Three-photon Rabi model with a Kerr term: can a converged truncation be trusted?

A doublet (σz = ±1, σ₊ = σ₋† = |↑⟩⟨↓|) couples to an untruncated oscillator a. In units of a's quantum,
H = a†a + 2.5σz + 0.0024a†²a² + 0.04(a³ + a†³)(σ₊ + σ₋).
Among the states that H connects to |2,↓⟩ (two quanta), the lowest level seems to settle when a few are kept. Is that plateau the sector's ground energy?

Bounds are rounded outwards (lower ones down, upper ones up). Gaps and percentages come from the printed numbers, and the percentage for the plateau is rounded up.

a³σ₊ annihilates |2,↓⟩, and a†³σ₊ and a†³σ₋ alternately generate |2,↓⟩, |5,↑⟩, |8,↓⟩, |11,↑⟩, |14,↓⟩, …. In this chain d(n) = ⟨n|H|n⟩ and β(n) = ⟨n−1|H|n⟩², counting sites from 0.
|6j+2,↓⟩: d(2j) = (6j+2) − 2.5 + 0.0024(6j+2)(6j+1) = 0.0864j² + 6.0432j − 0.4952, β(2j) = 0.0016(6j+2)(6j+1)(6j).
|6j+5,↑⟩: d(2j+1) = (6j+5) + 2.5 + 0.0024(6j+5)(6j+4) = 0.0864j² + 6.1296j + 7.548, β(2j+1) = 0.0016(6j+5)(6j+4)(6j+3).
Thus d = −0.4952, 7.548, 5.6344, 13.764, 11.9368, 20.1528, 18.412, 26.7144, … and β = 0, 0.096, 0.5376, 1.584, 3.4944, 6.528, 10.944, 17.0016, ….

Cut after sites 1, 2, 3, 4, 6 and 8, the chain gives the upper bounds −0.50711788, −0.50724862, −0.50725105, −0.50725110, −0.50725110 and −0.50725110.

Further along, a flat wave of alternating sign has about this energy:
n | (d(n) + d(n+1))/2 | β(n+1) | β(n+2) | mean d minus both √β
2 | 9.6992 | 1.584 | 3.4944 | 6.57
4 | 16.0448 | 6.528 | 10.944 | 10.2
10 | 36.1184 | 62.832 | 80.9856 | 19.2
20 | 73.0304 | 419.328 | 481.1136 | 30.6
40 | 159.8144 | 3050.4 | 3277.2096 | 47.3
100 | 523.8464 | 44950.656 | 46294.6176 | 96.7
200 | 1476.1664 | 352557.216 | 357836.6976 | 284
400 | 4676.8064 | 2792538.336 | 2813464.8576 | 1328

For any weight q > 0, a link can lower the energy by at most qψ(n)² + (β/q)ψ(n−1)², by a completed square. So H ≥ diag R, with R(n) = d(n) − q(n) − β(n+1)/q(n+1) and q(0) = 0. The weights q(2j) = 0.002(6j+2)(6j+1) and q(2j+1) = 0.002(6j+5)(6j+4) give, for n ≥ 1,
R(2j) = 0.0864j² + 6.0432j − 0.4952 − 0.002(6j+2)(6j+1) − 0.8(6j+3) = 0.0144j² + 1.2072j − 2.8992,
R(2j+1) = 0.0864j² + 6.1296j + 7.548 − 0.002(6j+5)(6j+4) − 0.8(6j+6) = 0.0144j² + 1.2216j + 2.708.
So the lowest energy is E ≥ R(0) = −2.8952.

Now keep up to 6 sites exact. Beyond site 5, R(n) ≥ R(6) = 0.852 ≥ x = −0.50727, so there the pivots of H − x, eliminated inwards by p(n) = d(n) − x − β(n+1)/p(n+1), are at least q(n). From q(6) = 0.76, rounding down:
p(5): 20.66007 − 10.944/0.76 → 6.26007
p(4): 12.44407 − 6.528/6.26007 → 11.40127
p(3): 14.27127 − 3.4944/11.40127 → 13.96477
p(2): 6.14167 − 1.584/13.96477 → 6.02824
p(1): 8.05527 − 0.5376/6.02824 → 7.96608
p(0): 0.01207 − 0.096/7.96608 → 0.00001
All are positive, so E ≥ −0.50727. Each row below is a separate certificate, whose pivots keep more digits than the worked ones. With S = d(0) − E ≈ 0.0121:
last site kept | lower (pivots) | upper (chain cut there) | gap/S | time
1 | −1.68 (tail) | −0.50 | 98 | 6 ms
2 | −1.63 | −0.50 | 93 | 6 ms
3 | −0.5072564 | −0.5072510 | 4.5e-4 | 6 ms
4 | −0.5072542 | −0.5072511 | 2.6e-4 | 6 ms
5 | −0.5072511109 | −0.5072511075 | 2.8e-7 | 6 ms
(tail): set by the least R further out.

So the plateau is the lowest level, to within 0.00010% of S. The last trial state peaks on site 0, |2,↓⟩, with ⟨a†a⟩ ≈ 2.00 and ⟨σz⟩ ≈ −0.997 (uncertified). The first bound is short by 19735% of S.